Bounds on the charge gap of m-xylylene in the extended Hubbard model

The molecule is C₈H₈, with the SMILES [CH2]c1cccc([CH2])c1. Its eight carbons, numbered in that order, have one π orbital each, and the eight bonds are 1–2–…–7, 2–8 and 6–8. The Hamiltonian is H = −t Σ hᵢⱼ + U Σ nᵢ↑nᵢ↓ + V Σ (nᵢ − 1)(nⱼ − 1), where hᵢⱼ = Σσ (c†ᵢσ cⱼσ + h.c.) hops along a bond. Here t = 1, U = 8 and V = 1 on the bonds, so energies are in units of t.

E(N) is the lowest energy of this finite lattice model with N π electrons and any spin. We bound Δ = E(9) + E(7) − 2E(8), the model's ionization energy less its electron affinity.

Bounds are rounded outwards (lower ones down, upper ones up). Differences and percentages come from the printed numbers.

The Hückel levels are ±2.1753, ±1.4142, ±1.1260 and 0 (twice), so eight free electrons leave an open shell, with two in the two orbitals at 0. The interaction alone is least for occupations such as 11111110, 11111111 and 21111111, with 7, 8 and 9 electrons. The graph is bipartite, so particle–hole symmetry gives E(9) = E(7) + 8.

energy | N = 7 | N = 8 | N = 9 | second difference
free electrons | −9.4310 | −9.4310 | −9.4310 | 0.0000
least interaction energy | 0 | 0 | 8 | 8
best determinant found (upper bounds) | −3.277 | −2.221 | 4.723 | 5.888
Lanczos vector (upper bounds) | −4.382 | −2.812 | 3.618 | 4.860

The Lanczos vectors have spins 1/2, 1 and 1/2. To prove Δ > 0, lower bounds on E(7) and E(9) must add up to more than 2×(−2.812) = −5.624. For each N we minimize ⟨H⟩ over moments for which ⟨A†B⟩ is a positive semidefinite matrix and ⟨A†(Σnᵢ − N)⟩ = 0, averaging over the symmetry (1↔7, 2↔6, 3↔5), and verify the dual solution in interval arithmetic. For N = 7 and 9 every multiplet has a member with total Sᶻ = ½, so that is fixed too. Rung 0 draws A and B from 1, cᵢσ, nᵢ, nᵢ↑nᵢ↓, cᵢ↑cᵢ↓ and the spins Sᵢ, and each later rung adds a family, all together with adjoints, spin-rotated images and i ↔ j.

rung | added | most moments | seconds | E(7) ≥ | E(8) ≥ | E(9) ≥ | Δ ≥ | Δ ≤
0 | – | 214 | 0.4 | −9.941 | −9.432 | −1.941 | −6.258 | 18.100
1 | nᵢ↓cᵢ↑ on the 8 atoms | 304 | 0.4 | −6.509 | −4.124 | 1.491 | 0.606 | 7.484
2 | c†c and cc on all 28 pairs (the D, Q and G conditions) | 1804 | 39 | −5.276 | −3.265 | 2.724 | 3.072 | 5.766
3 | Sᶻᵢcⱼ↑ + S⁻ᵢcⱼ↓ on the 8 bonds | 2008 | 41 | −5.179 | −3.038 | 2.821 | 3.266 | 5.312
4 | nᵢcⱼ↑ on the 8 bonds | 2386 | 48 | −4.994 | −3.007 | 3.006 | 3.636 | 5.250
5 | c†ⱼ↓cᵢ↑cᵢ↓ on the 8 bonds | 2898 | 65 | −4.843 | −2.979 | 3.157 | 3.938 | 5.194
6 | Sᶻᵢcₖ↑ + S⁻ᵢcₖ↓ on the 10 pairs i, k two bonds apart | 3792 | 105 | −4.758 | −2.954 | 3.242 | 4.108 | 5.144

Rung 1 is the first to prove Δ > 0. By the last, eight electrons are favoured over both 7 and 9 for every chemical potential between −2.812 + 4.758 = 1.946 and 3.242 + 2.812 = 6.054. Rung 2 shows that the determinants' 5.888 is too high. The last brackets on the three energies are 0.376, 0.142 and 0.376 wide, which makes that on Δ 1.036 wide, or 21% of the trial states' |Δ|.

Rung 5 gives these bounds when it is told less about the sector.

rung 5 with | E(7) ≥ | E(8) ≥ | E(9) ≥ | Δ ≥ | Δ ≤
no condition on Sᶻ | −4.883 | −2.979 | 3.117 | 3.858 | 5.194
only ⟨Σnᵢ⟩ = N | −4.884 | −2.979 | 3.116 | 3.856 | 5.194

These are some of the last rung's uncertified moments, with the symmetry-averaged trial states' in brackets.

moment | N = 7 | N = 8 | N = 9
⟨n₁⟩ | 0.925 (0.927) | 1.000 (1.000) | 1.075 (1.073)
⟨n₂⟩ | 0.849 (0.861) | 1.000 (1.000) | 1.151 (1.139)
⟨n₃⟩ | 0.861 (0.827) | 1.000 (1.000) | 1.139 (1.173)
⟨n₄⟩ | 0.883 (0.875) | 1.000 (1.000) | 1.117 (1.125)
⟨n₈⟩ | 0.850 (0.895) | 1.000 (1.000) | 1.150 (1.105)
Σ⟨nᵢ↑nᵢ↓⟩ | 0.269 (0.276) | 0.358 (0.344) | 1.269 (1.276)

For other values of V rung 4 gives:

V | E(7) | E(8) | E(9) | Δ ≥ | trial Δ | Δ ≤
0 | [−4.608, −4.104] | [−2.695, −2.518] | [3.392, 3.896] | 3.820 | 4.828 | 5.182
2 | [−5.605, −4.781] | [−3.421, −3.180] | [2.395, 3.219] | 3.150 | 4.798 | 5.280
4 | [−8.137, −7.298] | [−5.162, −4.466] | [−0.137, 0.702] | 0.658 | 2.336 | 3.728
8 | [−32.897, −32.853] | [−25.038, −24.874] | [−24.897, −24.853] | −8.046 | −7.958 | −7.630